How a Zeeman field on S polarizes the rest of HOS⁻

HOS⁻ lies in the yz plane, with z pointing from O to S and H on the +y side. It has O–H = 0.96 Å, O–S = 1.82 Å and ∠HOS = 100°. Ĥ is the Coulomb Hamiltonian of 14 electrons (12 more are frozen) in 9 orbitals: 6a′² 7a′² 8a′² 2a″² 9a′² 10a′² 3a″² of Hartree–Fock (RHF) in aug-cc-pVDZ, and the 2 virtual combinations closest to the STO-3G space. Its rounded integrals define a finite-basis problem, not the continuum one. Energies are in Eh, with totals counted from E(RHF) = −472.968 Eh. The Fock levels are 6a′ −1.106 (77% on O), 7a′ −0.620 (81% on S), 8a′ −0.427 (71% on O), 2a″ −0.306 (90% on O), 9a′ −0.285 (63% on O), 10a′ −0.104 (96% on S), 3a″ −0.091 (89% on S), 11a′ 0.492 (69% on S) and 12a′ 0.793 (60% on H). Percentages are uncertified weights of orbitals on atoms and, below, of vectors in excitations i → a of the RHF determinant (only the largest are listed).

ψ is the lowest of 302 ¹A′ states (in Cs), with energy E₀. Let O_b be the valence spin S_z on atom b, in Löwdin-orthogonalized projections of the valence STO-3G functions. Adding −εO_a to Ĥ, where a is S, changes ⟨O_b⟩ by εR_b to first order. Bound R_b, first when b is H. Bounds are rounded outwards. Widths are taken from the printed bounds; other table entries, intermediate steps and diagnostics use unrounded values.

As an exception, the self-response's ratio to the uncoupled one comes from the printed numbers. Its range is rounded outwards.

R_b = 2⟨f|K⁻¹|g⟩, where K = Ĥ − E₀, and f and g are O_aψ and O_bψ, both triplets. An untimed diagonalization, then verified, supplies ψ and the gap in K ⪰ Δ for each symmetry in which f has a part:
symmetry | states | lowest state | Δ | f consists of | ‖f‖ | ‖g‖ | ⟨f, g⟩
³A′ | 322 | 96% 10a′ → 11a′ | 0.209 | 70% 9a′ → 11a′ and 12% 6a′ → 11a′ | 0.3674 | 0.3743 | 0.0027

For any x and y, with residuals r = f − Kx and s = g − Ky, J = ⟨f, y⟩ + ⟨x, s⟩ is off by ⟨r|K⁻¹|s⟩. As ‖2K⁻¹ − 1/Δ‖ ≤ 1/Δ, R_b lies in 2J + (⟨r, s⟩ ± ‖r‖‖s‖)/Δ (Barnsley–Robinson). With x = y = 0 this is (0.002687 ± 0.3674×0.3743)/0.209 ≈ [−0.65, 0.68]. Taking x = f/ω, with f's mean excitation energy ω = 0.428, and y likewise, gives 0.0240 + (−0.003484 ± 0.2010×0.1448)/0.209 ≈ [−0.14, 0.15]. Later rows make J stationary in larger spaces: the span of O_cψ over all atoms c, or excitations of the determinant. Widths are relative to the uncertified R_b = 0.0233.
x and y | dimension | ms | 2J | centre shift | ± | R_b | relative width | R_a
x = y = 0 | 0 | 1 | 0 | 0.013 | 0.658 | [−0.65, 0.68] | 5710% | [0.00, 1.30]
x ∝ f, y ∝ g | 1 | 0.9 | 0.024 | −0.017 | 0.139 | [−0.14, 0.15] | 1240% | [0.63, 1.02]
span of all O_cψ | 2 | 1 | 0.024 | −0.008 | 0.138 | [−0.13, 0.16] | 1240% | [0.63, 1.02]
singles | 10 | 2 | 0.019 | 0.022 | 0.174 | [−0.14, 0.22] | 1550% | [0.66, 1.24]
up to doubles | 72 | 2 | 0.018 | 0.026 | 0.149 | [−0.11, 0.20] | 1330% | [0.68, 1.15]
up to triples | 222 | 4 | 0.0233 | 0.00011 | 0.00061 | [0.0228, 0.0241] | 5.6% | [0.7294, 0.7336]

For all atoms, beside the uncertified sum over uncoupled RHF orbitals:
b | bonds from S | ⟨f, g⟩ | uncoupled | x ∝ f, y ∝ g | span of all O_cψ | up to triples | first of all the trial spaces to fix the sign
S | 0 | 0.1350 | 0.242 | [0.63, 1.02] | [0.63, 1.02] | [0.7294, 0.7336] | x ∝ f, y ∝ g
O | 1 | −0.1377 | −0.239 | [−1.04, −0.50] | [−1.07, −0.60] | [−0.7572, −0.7526] | x ∝ f, y ∝ g
H | 2 | 0.0027 | −0.002 | [−0.14, 0.15] | [−0.13, 0.16] | [0.0228, 0.0241] | up to triples

The signs provably alternate with the number of bonds. The uncoupled estimate has the wrong sign at H. By the best bounds on R_a, the self-response is 3.01 to 3.04 times the uncoupled one.